Lattice gas on a chain with the infinite-range repulsion 216/r³, altered at short range

Each site of an infinite chain holds at most one classical particle, and every pair at distance r costs V(r) = 216/r³, except that V(1) = 36. Bound the least energy per site, E₀, over all configurations of density θ = 3/8, 5/9, 7/11 or 3/4.

Bounds, including those on the terms of a sum, are rounded outwards (lower ones down, upper ones up) after allowing for numerical error, so even a round value can move by one in the last place. Gaps come from the printed bounds.

Number the particles along the chain. The distance from one to its k-th successor is an integer with mean k/θ. If a potential U is convex, Jensen's inequality says that it costs least when that distance takes only the two nearest integers. Summing over k gives Hubbard's lower bound.

Here V = 36, 27, 8, 27/8, 1.728, 1, … is not convex, as its second difference is −10 at r = 2. The greatest convex U below V differs from it in U(2) = 22.

Another bound treats distances below R exactly, by a linear program over the frequencies of R-site windows. The positive tail can be dropped, or kept as a convex potential by extending it linearly inwards. For R = 2 the extension is 46 at r = 1, which leaves −10 for the windows. Hubbard's bound on the convex part is then added to theirs.

At θ = 3/8, k = 1 to 3 cost at least (U(2) + 2U(3))/3 ≥ 12.66666, (2U(5) + U(6))/3 ≥ 1.48533 and U(8) ≥ 0.42187 per particle. Each further 3 in k adds 8 to the distances, and all those terms add at least 0.45896. The sum, times θ, gives E₀ ≥ 5.6373. The most even pattern, 10100100 repeated, has E ≤ 6.2624. Repeating 1100100100100100 does better, with E ≤ 5.7703. So Hubbard's bound leaves a gap of 2.3% of that energy. The table gives the lower bounds from windows, with their gaps.

R | tail dropped | tail kept
2 | 0 (100%) | 2.5123 (56%)
6 | 5.1718 (10%) | 5.7521 (0.32%)
8 | 5.5399 (4.0%) | 5.7676 (0.047%)
10 | 5.5955 (3.0%) | 5.7676 (0.047%)

So 5.7676 ≤ E₀ ≤ 5.7703.

At θ = 5/9, k = 1 to 5 cost at least (U(1) + 4U(2))/5 = 24.8, (2U(3) + 3U(4))/5 = 5.225, (3U(5) + 2U(6))/5 = 1.4368, (4U(7) + U(8))/5 ≥ 0.5881 and U(9) ≥ 0.2962 per particle. Each further 5 in k adds 9 to the distances, and all those terms add at least 0.6107. The sum, times θ, gives E₀ ≥ 18.309. The most even pattern, 110101010 repeated, has E ≤ 20.532. Repeating 110110011011001100 does better, with E ≤ 19.000. So Hubbard's bound leaves a gap of 3.6%.

R | tail dropped | tail kept
2 | 4.000 (79%) | 16.087 (15%)
6 | 17.899 (5.8%) | 18.986 (0.074%)
8 | 18.436 (3.0%) | 18.986 (0.074%)
10 | 18.609 (2.1%) | 18.997 (0.016%)

So 18.997 ≤ E₀ ≤ 19.000.

At θ = 7/11, k = 1 to 7 cost at least (3U(1) + 4U(2))/7 = 28, (6U(3) + U(4))/7 ≥ 7.3392, (2U(4) + 5U(5))/7 ≥ 2.1985, (5U(6) + 2U(7))/7 ≥ 0.8942, (U(7) + 6U(8))/7 ≥ 0.4515, (4U(9) + 3U(10))/7 ≥ 0.2618 and U(11) ≥ 0.1622 per particle. Each further 7 in k adds 11 to the distances, and all those terms add at least 0.4946. The sum, times θ, gives E₀ ≥ 25.328. The most even pattern, 11011011010 repeated, has E ≤ 27.148. Domains that repeat 1101101101101100 on 8/11 and 110 on 3/11 of the chain do better, with E ≤ 26.792. So Hubbard's bound leaves a gap of 5.5%.

R | tail dropped | tail kept
2 | 9.818 (63%) | 23.510 (12%)
6 | 25.243 (5.8%) | 26.776 (0.060%)
8 | 26.047 (2.8%) | 26.787 (0.019%)
10 | 26.310 (1.8%) | 26.787 (0.019%)

So 26.787 ≤ E₀ ≤ 26.792.

At θ = 3/4, k = 1 to 3 cost at least (2U(1) + U(2))/3 ≥ 31.3333, (U(2) + 2U(3))/3 ≥ 12.6666 and U(4) = 3.375 per particle. Each further 3 in k adds 4 to the distances, and all those terms add at least 3.7401. The sum, times θ, gives E₀ ≥ 38.336. The most even pattern, 1110 repeated, has E ≤ 40.837. No period of up to 18 sites does better. So Hubbard's bound leaves a gap of 6.1%.

R | tail dropped | tail kept
2 | 18.000 (56%) | 38.336 (6.1%)
6 | 38.895 (4.8%) | 40.836 (0.0024%)
8 | 39.710 (2.8%) | 40.836 (0.0024%)
10 | 40.174 (1.6%) | 40.836 (0.0024%)

So 40.836 ≤ E₀ ≤ 40.837, which meet to within rounding.

The linear programs took 0.7 s.